Weighted clusters for the spin-1 Heisenberg model on the Lieb lattice

Spins 1 sit on the infinite Lieb lattice (a square lattice with an extra site on every bond). Its 2D cell has three sites (A, B1, B2), and B1(0,1) is B1 shifted by (0,1) cells. Each cell's four bonds are equivalent, with J = 1: A–B1, A–B1(0,1), A–B2, A–B2(1,0).
H = Σ J Sᵢ·Sⱼ counts each bond once, with ħ = 1. Bound the ground-state energy per site, e.

Bounds are rounded outwards (lower ones down, upper ones up). Unless stated otherwise, gaps and percentages come from the printed numbers.

Let c be the mean of ⟨S·S⟩ over the bonds. Then e = (4/3)c. Adding angular momenta shows 4c ≥ −5 on a four-arm star (A, B1, B2, B1(0,1), B2(1,0)). Multiplying by 1/3 gives e ≥ −1.6667.

Any state bounds e from above. These repeat a unit along the given cell vectors, perhaps with commuting or disjoint gates on top, so that interval arithmetic can evaluate them on the infinite lattice.
optimized unit | repeated by | e ≤
three unentangled spins | (1,0) (0,1) | −1.3333
three spins with 4 commuting gates exp(−iθSᶻSᶻ), one a bond, in local axes | (1,0) (0,1) | −1.5732
one 10-site and one 8-site cluster | (2,−2) (1,2) | −1.5263
one 10-site and one 8-site cluster joined by four 3-site and one 2-site gate | (2,0) (1,−3) | −1.6090

For Anderson's cluster bound, spread one cell's total coupling, 4 for c, over the matching terms in a cluster, to make an operator W. Averaged over its symmetry copies, ⟨W⟩ = 3e in the ground state, so e ≥ λ/3 for its lowest eigenvalue λ. The weights can be tuned, and other terms added with weights that cancel over equivalent places, since neither changes that average. These are six of 28 clusters tried with tuned weights, each the best trade-off of bound and simplicity in its size range, except V, picked as a weaker contrast:
I, A with three of its four neighbours: A, B1, B2, B2(1,0)
II, A with its four neighbours: A, B1, B2, B1(0,1), B2(1,0)
III, A with its four neighbours and one further site: A, B1, B1(0,1), B2, B2(1,0), A(0,−1)
IV, B1 with its two neighbours and five further sites: B1, A(0,−1), A, B1(0,−1), B2(0,−1), B2(1,−1), B2, B2(1,0)
V, an octagon: A, B1, A(0,−1), B2(0,−1), A(−1,−1), B1(−1,0), A(−1,0), B2
VI, B1 with its two neighbours and seven further sites: B1, A(0,−1), A, B1(0,−1), B2(0,−1), B2(1,−1), B1(0,1), B2, B2(1,0), A(0,−2)

The table has certified lower bounds on e, with the number of free weights in brackets. The gap is from a row's best bound to the best trial state's energy, relative to that energy's magnitude, 1.6090.
cluster | sites | bonds | equal weights | tuned weights | added pair terms | added four-site terms | gap | seconds
I | 4 | 3 | −1.7778 | −1.7778 (1) | −1.7778 (2) | none free | 10% | 0.1
II | 5 | 4 | −1.6667 | none free | none free | none free | 3.6% | 0.1
III | 6 | 5 | −1.7537 | −1.6667 (3) | −1.6667 (10) | −1.6667 (15) | 3.6% | 0.3
IV | 8 | 7 | −1.6961 | −1.6629 (4) | −1.6483 (18) | −1.6481 (47) | 2.4% | 14
V | 8 | 8 | −1.8895 | none free | none free | none free | 17% | <0.1
VI | 10 | 9 | −1.7012 | −1.6498 (6) | −1.6290 (36) | not run | 1.2% | 46
On VI, tuned weights close 56% of the gap from −1.7012 and added pair terms 23%. The 6 sites of III beat the 8 of V by 0.2228.

Number the sites of VI from 1 to 10. Each row's terms share its weight evenly.
for | terms | equal weight | mean in a ground state of that W | tuned weight
c | 1–2 | 4/9 | −1.172 | 0.63
c | 1–3 | 4/9 | −1.155 | 0.6
c | 2–4 | 4/9 | −1.002 | 0.48
c | 2–5, 2–6 | 8/9 | −1.304 | 0.94
c | 3–7 | 4/9 | −1.266 | 0.44
c | 3–8, 3–9 | 8/9 | −1.266 | 0.88
c | 4–10 | 4/9 | −1.750 | 0.03
Equal weights let c be −1.750 on 4–10 but −1.002 on the equivalent 2–4. Tuning gives these two terms the weights 0.030 and 0.48, and both means become −1.237 in a mixture of the tuned W's lowest states. For total Sᶻ = 2, 3, 4, 5, 6, W's lowest levels are −4.9492, −4.9492, −4.9492, −4.9215, −4.8852, and no other sector goes below the least of them. With these rounded weights, interval Cholesky factorization proves W ≥ −4.9492, so e ≥ −1.6498.

That optimum still tells apart operators that the lattice makes equivalent. Added terms equalize the sets (a), (b) and (c) in turn, each the best of up to four tried, using eight of the 30 further free weights.
set | added terms | mean just before its turn | weight
(a) | S·S on 2–8, 2–9 | −0.792 | 0.001
(a) | S·S on 3–5, 3–6 | −0.797 | 0.001
(a) | S·S on 5–10, 6–10 | −1.146 | −0.002
(b) | S·S on 1–4 | 0.954 | −0.213
(b) | S·S on 1–7 | 0.943 | −0.218
(b) | S·S on 5–6 | 1.000 | 0.213
(b) | S·S on 8–9 | 1.000 | 0.218
(c) | S·S on 1–5, 1–6 | 0.947 | −0.42
(c) | S·S on 1–8, 1–9 | 0.951 | −0.436
(c) | S·S on 4–5, 4–6 | 0.949 | 0.421
(c) | S·S on 7–8, 7–9 | 0.989 | 0.435
The seven earlier weights are now 0.689, 0.683, 0.44, 0.878, 0.436, 0.872, 0.002. With this rounding, W ≥ −4.8935, so e ≥ −1.6312, a gain of 0.0186. With unrounded weights, the three steps bring 38%, 38% and 24% of the gain. The table's −1.6290 comes from a separate certificate, with all 36 free weights tuned to seven decimals.

The best lower bound is the table's entry for VI with added pair terms, whose certificate isn't printed. So −1.6290 ≤ e ≤ −1.6090, which is 0.2757 to 0.2957 below the unentangled state's −1.3333. Quantum Monte Carlo on 972 sites at temperature 1/20 gives an uncertified −1.6126 ± 0.0002, 82% of the way from the lower bound to the upper.